Casimir bounds for a Heisenberg magnet on a graph of nine sites and ten bonds

Site i has spin sᵢ and spin vector Sᵢ (ħ = 1). Enclose the lowest eigenvalue E₀ of
  (a) H = 3S₁·S₂ + 5S₂·S₃ + S₂·S₄ + S₂·S₅ + S₃·S₆ + S₄·S₇ + 3S₅·S₆ + S₅·S₇ + S₇·S₈ + S₈·S₉, with all spins 1/2
  (b) H = 2S₁·S₂ + 3S₂·S₃ + 2S₂·S₄ + 5S₂·S₅ + 2S₃·S₆ + 3S₄·S₇ + 3S₅·S₆ + 3S₅·S₇ + 3S₇·S₈ + 2S₈·S₉, with all spins 1/2
  (c) H = S₁·S₂ + S₂·S₃ + S₂·S₄ + S₂·S₅ + S₃·S₆ + S₄·S₇ + S₅·S₆ + S₅·S₇ + S₇·S₈ + S₈·S₉, with spin 1 on sites 1, 4 and 8; 2 on sites 2, 3 and 9; 3/2 on sites 5, 6 and 7

Bounds are rounded outwards (lower ones down, upper ones up). Percentages come from the rounded numbers as printed.

(a) Giving each term its own lowest eigenvalue, E₀ ≥ −27/2. Larger blocks can do better, and the addition of angular momenta solves some of them.

If the spins of two groups of sites add up to p ≥ q, the scalar product of their spin vectors is at least −q(p + 1). Allowing stars (a site with some of its neighbours), write H as the sum of the left sides in
  2S₂·S₃ ≥ −2·(1/2)·(3/2) = −3/2
  2S₅·S₆ ≥ −3/2
  S₈·S₉ ≥ −(1/2)·(3/2) = −3/4
  2S₂·(S₁ + S₃) ≥ −2·(1/2)·2 = −2
  S₂·(S₁ + S₃ + S₄ + S₅) ≥ −(1/2)·3 = −3/2
  S₆·(S₃ + S₅) ≥ −(1/2)·2 = −1
  S₇·(S₄ + S₅ + S₈) ≥ −(1/2)·(5/2) = −5/4
The shared terms add up: 2 + 2 + 1 = 5 for S₂·S₃; 2 + 1 = 3 for S₅·S₆, S₁·S₂. So E₀ ≥ −19/2 = −9.5. Allowing bipartite blocks (two groups with every bond between them) gains nothing.

For an upper bound, take 2a − b, where a = (2,3)(4,7)(5,6)(8,9), b = (1,2)(4,7)(5,6)(8,9) are products of singlets (↑↓ − ↓↑)/√2, with the free spin up. Between two of them, Sᵢ·Sⱼ is −3/4 or 3/4 times the overlap if their bonds link i to j in an odd or even number of steps, and otherwise 0. So
  ⟨a|H|a⟩ = (3/4)(−5 − 1 − 3 − 1) = −15/2
  ⟨a|b⟩ = −1/2, ⟨a|H|b⟩ = (−3/8)(−3 − 5 − 1 − 3 − 1) = 39/8
  ⟨b|H|b⟩ = (3/4)(−3 − 1 − 3 − 1) = −6
and ⟨H⟩ = [4·(−15/2) − 4·(39/8) − 6]/[4 − 4·(−1/2) + 1] = −111/14 ≤ −7.9285.

Hence −9.5 ≤ E₀ ≤ −7.9285, a gap of 20% of the trial energy's depth below the spectrum's mean (at 0). Numerically (uncertified) E₀ ≈ −8.2825, so the lower bound has 77% of the slack.

(b) Term by term, E₀ ≥ −21.

Allowing stars, write H as the sum of the left sides in
  S₂·S₅ ≥ −3/4
  2S₈·S₉ ≥ −3/2
  S₂·(S₃ + S₅) ≥ −1
  2S₂·(S₁ + S₃ + S₄ + S₅) ≥ −2·(1/2)·3 = −3
  S₅·(S₂ + S₆) ≥ −1
  2S₆·(S₃ + S₅) ≥ −2
  3S₇·(S₄ + S₅ + S₈) ≥ −3·(1/2)·(5/2) = −15/4
Here 1 + 1 + 2 + 1 = 5 for S₂·S₅; 1 + 2 = 3 for S₂·S₃, S₅·S₆. So E₀ ≥ −13. Allowing bipartite blocks gains nothing.

For an upper bound, take 3a + 3b + 2c − 2d, where a = (2,3)(4,7)(5,6)(8,9), b = (2,5)(3,6)(4,7)(8,9), c = (2,4)(3,6)(5,7)(8,9), d = (2,5)(3,6)(4,9)(7,8). So
  ⟨a|H|a⟩ = (3/4)(−3 − 3 − 3 − 2) = −33/4
  ⟨a|b⟩ = 1/2, ⟨a|H|b⟩ = (3/8)(−3 − 5 − 2 − 3 − 3 − 2) = −27/4
  ⟨a|c⟩ = 1/4, ⟨a|H|c⟩ = (3/16)(−3 − 2 − 5 − 2 − 3 − 3 − 3 − 2) = −69/16
  ⟨a|d⟩ = −1/4, ⟨a|H|d⟩ = (−3/16)(−3 − 5 − 2 − 3 − 3 − 3 − 2) = 63/16
  ⟨b|H|b⟩ = (3/4)(−5 − 2 − 3 − 2) = −9
  ⟨b|c⟩ = 1/2, ⟨b|H|c⟩ = (3/8)(−2 − 5 − 2 − 3 − 3 − 2) = −51/8
  ⟨b|d⟩ = −1/2, ⟨b|H|d⟩ = (−3/8)(−5 − 2 − 3 − 3 − 2) = 45/8
  ⟨c|H|c⟩ = (3/4)(−2 − 2 − 3 − 2) = −27/4
  ⟨c|d⟩ = −1/4, ⟨c|H|d⟩ = (−3/16)(−2 − 5 − 2 − 3 − 3 − 3 − 2) = 15/4
  ⟨d|H|d⟩ = (3/4)(−5 − 2 − 3) = −15/2
and ⟨H⟩ = [9·(−33/4) + 18·(−27/4) + 12·(−69/16) − 12·(63/16) + 9·(−9) + 12·(−51/8) − 12·(45/8) + 4·(−27/4) − 8·(15/4) + 4·(−15/2)]/[9 + 18·(1/2) + 12·(1/4) − 12·(−1/4) + 9 + 12·(1/2) − 12·(−1/2) + 4 − 8·(−1/4) + 4] = −2427/220 ≤ −11.0318.

Hence −13 ≤ E₀ ≤ −11.0318, a gap of 18% of the trial energy's depth below the spectrum's mean (at 0). Numerically E₀ ≈ −11.5377, so the lower bound has 74% of the slack.

(c) Term by term, E₀ ≥ −73/2.

Allowing stars, write H as the sum of the left sides in
  S₈·S₉ ≥ −1·3 = −3
  S₂·(S₁ + S₃ + S₄ + S₅) ≥ −2·(13/2) = −13
  S₆·(S₃ + S₅) ≥ −(3/2)·(9/2) = −27/4
  S₇·(S₄ + S₅ + S₈) ≥ −27/4
So E₀ ≥ −59/2 = −29.5. Allowing bipartite blocks gains nothing.

For an upper bound, take the state with
  S₁ + S₃ + S₄ + S₅ (spin 11/2) and S₂ + S₆ + S₇ (spin 5) coupled to spin 1/2 up, with scalar product −65/2 and ⟨S₁ᶻ⟩ = ⟨S₄ᶻ⟩ = 13/33, ⟨S₂ᶻ⟩ = −2/3, ⟨S₃ᶻ⟩ = 26/33, ⟨S₅ᶻ⟩ = 13/22, ⟨S₆ᶻ⟩ = ⟨S₇ᶻ⟩ = −1/2
  S₈ and S₉ coupled to spin 1 down, with scalar product −3 and ⟨S₈ᶻ⟩ = 1/2, ⟨S₉ᶻ⟩ = −3/2
In a group of sites at its largest spin p, Sᵢ acts as sᵢ/p times the group's spin, and an inner bond gives sᵢsⱼ. The moments follow from a rule: if spins p and q are coupled to total spin S with Sᶻ = S, the first has the mean z component [S(S+1) + p(p+1) − q(q+1)]/(2S + 2). A bond between separate factors of the state gives ⟨Sᵢᶻ⟩⟨Sⱼᶻ⟩. This gives ⟨H⟩ = −26/11 − 52/11 − 26/11 − 39/11 − 39/11 − 39/22 − 117/44 − 117/44 + (−1/2)·(1/2) − 3 = −1183/44 ≤ −26.8863.

Hence −29.5 ≤ E₀ ≤ −26.8863, a gap of 9.7% of the trial energy's depth below the spectrum's mean (at 0).